Infinite repulsion and resonating singlets on a trigonal bipyramid

N electrons, at most one to a site, have the one-particle Hamiltonian T for each spin. Enclose the lowest eigenvalue E₀ for
  (a) T = (−4c₁†c₂ − 4c₁†c₃ − 6c₁†c₄ − 4c₁†c₅ − 2c₂†c₃ − 4c₂†c₄ − 3c₃†c₄ − 2c₃†c₅ − 2c₄†c₅ + h.c.) − 12c₁†c₁ − 4c₂†c₂ − c₃†c₃ − 5c₄†c₄ − 4c₅†c₅; N = 4
  (b) T = (−4c₁†c₂ − 3c₁†c₃ − 6c₁†c₄ − c₁†c₅ − 2c₂†c₃ − 4c₂†c₄ − 4c₃†c₄ − c₃†c₅ − 2c₄†c₅ + h.c.) − 8c₁†c₁ − 6c₂†c₂ − 2c₃†c₃ − 14c₄†c₄; N = 4
  (c) T = (−c₁†c₂ − 2c₁†c₃ − 2c₁†c₄ − c₁†c₅ − c₂†c₃ − c₂†c₄ − 2c₃†c₄ − c₃†c₅ − c₄†c₅ + h.c.) − 2c₁†c₁ − c₃†c₃ − 2c₄†c₄; N = 4
  (d) T = (−2c₁†c₂ − 2c₁†c₃ − 2c₁†c₄ − c₁†c₅ − 2c₂†c₃ − 2c₂†c₄ − 2c₃†c₄ − c₃†c₅ − c₄†c₅ + h.c.) − 2c₁†c₁ − 5c₂†c₂ − c₃†c₃ − c₄†c₄; N = 4

Bounds are rounded outwards (lower ones down, upper ones up). Percentages come from the rounded numbers as printed.

(a) Let P remove double occupancy, so that the Hamiltonian is H = PTP, summed over spins. For b = Σ vᵢcᵢ, the positive operator bPb†, summed over spins, acts as 2Σ vᵢ²(1 − nᵢ) minus the cross terms of b†b (Brandt and Giesekus). With b = 2c₁ + 2c₂ + c₃ + 2c₄, 2c₁ + c₃ + c₄ + 2c₅, the vᵢ² add to (8, 4, 2, 5, 4), and
  H = Σ bPb† − 46 + 4n₁ + 4n₂ + 3n₃ + 5n₄ + 4n₅.
Filling the four sites with the smallest coefficients gives E₀ ≥ −46 + 15 = −31.

Apply every b† of both spins to the vacuum, and then P. Each Pb† annihilates the result, since Pb†P = Pb† and b†² = 0. Up to a common factor, each b†↑b†↓ places one singlet (i,j) = (c†ᵢ↑c†ⱼ↓ + c†ⱼ↑c†ᵢ↓)/√2 with amplitude vᵢvⱼ. Two coverings of the same sites form loops together, and overlap by (−½)^(N/2 − loops). Each row collects the coverings with the same empty sites:
empty sites | state | squared norm
1 | 4(2,3)(4,5) + 8(2,4)(3,5) | 16 + 64 − 32 = 48
2 | 4(1,3)(4,5) + 8(1,4)(3,5) + 8(1,5)(3,4) | 16 + 64 + 64 − 32 − 32 − 64 = 16
3 | 8(1,2)(4,5) + 16(1,5)(2,4) | 64 + 256 − 128 = 192
4 | 8(1,2)(3,5) + 8(1,5)(2,3) | 64 + 64 − 64 = 64
5 | 4(1,2)(3,4) + 4(1,4)(2,3) + 8(1,3)(2,4) | 16 + 16 + 64 − 16 − 32 − 32 = 16
The squares vanish on this state. Its energy is the rest of H with every nᵢ = 1, less the empty sites' coefficients averaged by these norms: ⟨H⟩ = −26 − (80·4 + 192·3 + 64·5)/336 = −622/21 ≤ −29.6190.

Hence −31 ≤ E₀ ≤ −29.6190, a gap of 30% of the trial energy's depth below the best single configuration (at −25). Numerically (uncertified) E₀ ≈ −29.7592, so the lower bound has 90% of the slack.

(b) With b = 2c₁ + 2c₂ + c₃ + 2c₄, c₁ + c₃ + 2c₄ + c₅, the vᵢ² add to (5, 4, 2, 8, 1), and
  H = Σ bPb† − 40 + 2n₁ + 2n₂ + 2n₃ + 2n₄ + 2n₅.
Filling the four sites with the smallest coefficients gives E₀ ≥ −40 + 8 = −32.

The projected product has the parts
empty sites | state | squared norm
1 | 4(2,3)(4,5) + 4(2,4)(3,5) | 16 + 16 − 16 = 16
2 | 4(1,3)(4,5) + 4(1,4)(3,5) + 2(1,5)(3,4) | 16 + 16 + 4 − 16 − 8 − 8 = 4
3 | 8(1,2)(4,5) + 4(1,5)(2,4) | 64 + 16 − 32 = 48
4 | 4(1,2)(3,5) + 2(1,5)(2,3) | 16 + 4 − 8 = 12
5 | 8(1,2)(3,4) + 4(1,4)(2,3) + 4(1,3)(2,4) | 64 + 16 + 16 − 32 − 32 − 16 = 16
This state is not zero, the squares vanish on it, and it leaves only the costliest sites empty. The bounds meet, so E₀ = −32.

(c) With b = c₁ + c₂ + c₃ + c₄, c₁ + c₃ + c₄ + c₅, the vᵢ² add to (2, 1, 2, 2, 1), and
  H = Σ bPb† − 16 + 2n₁ + 2n₂ + 3n₃ + 2n₄ + 2n₅.
Filling the four sites with the smallest coefficients gives E₀ ≥ −16 + 8 = −8.

The projected product has the parts
empty sites | state | squared norm
1 | (2,3)(4,5) + (2,4)(3,5) | 1 + 1 − 1 = 1
2 | (1,3)(4,5) + (1,4)(3,5) + (1,5)(3,4) | 1 + 1 + 1 − 1 − 1 − 1 = 0
3 | (1,2)(4,5) + (1,5)(2,4) | 1 + 1 − 1 = 1
4 | (1,2)(3,5) + (1,5)(2,3) | 1 + 1 − 1 = 1
5 | (1,2)(3,4) + (1,4)(2,3) + (1,3)(2,4) | 1 + 1 + 1 − 1 − 1 − 1 = 0
So ⟨H⟩ = −5 − (2·2 + 3)/3 = −22/3 ≤ −7.3333.

Hence −8 ≤ E₀ ≤ −7.3333, a gap of 29% of the trial energy's depth below the best single configuration (at −5). Numerically E₀ ≈ −7.3919, so the lower bound has 91% of the slack.

(d) With b = c₁ + 2c₂ + c₃ + c₄, c₁ + c₃ + c₄ + c₅, the vᵢ² add to (2, 4, 2, 2, 1), and
  H = Σ bPb† − 22 + 2n₁ + 3n₂ + 3n₃ + 3n₄ + 2n₅.
Filling the four sites with the smallest coefficients gives E₀ ≥ −22 + 10 = −12.

The projected product has the parts
empty sites | state | squared norm
1 | 2(2,3)(4,5) + 2(2,4)(3,5) | 4 + 4 − 4 = 4
2 | (1,3)(4,5) + (1,4)(3,5) + (1,5)(3,4) | 1 + 1 + 1 − 1 − 1 − 1 = 0
3 | 2(1,2)(4,5) + 2(1,5)(2,4) | 4 + 4 − 4 = 4
4 | 2(1,2)(3,5) + 2(1,5)(2,3) | 4 + 4 − 4 = 4
5 | 2(1,2)(3,4) + 2(1,4)(2,3) + 2(1,3)(2,4) | 4 + 4 + 4 − 4 − 4 − 4 = 0
So ⟨H⟩ = −9 − (4·2 + 8·3)/12 = −35/3 ≤ −11.6666.

Hence −12 ≤ E₀ ≤ −11.6666, a gap of 13% of the trial energy's depth below the best single configuration (at −9). Numerically E₀ ≈ −11.7280, so the lower bound has 82% of the slack.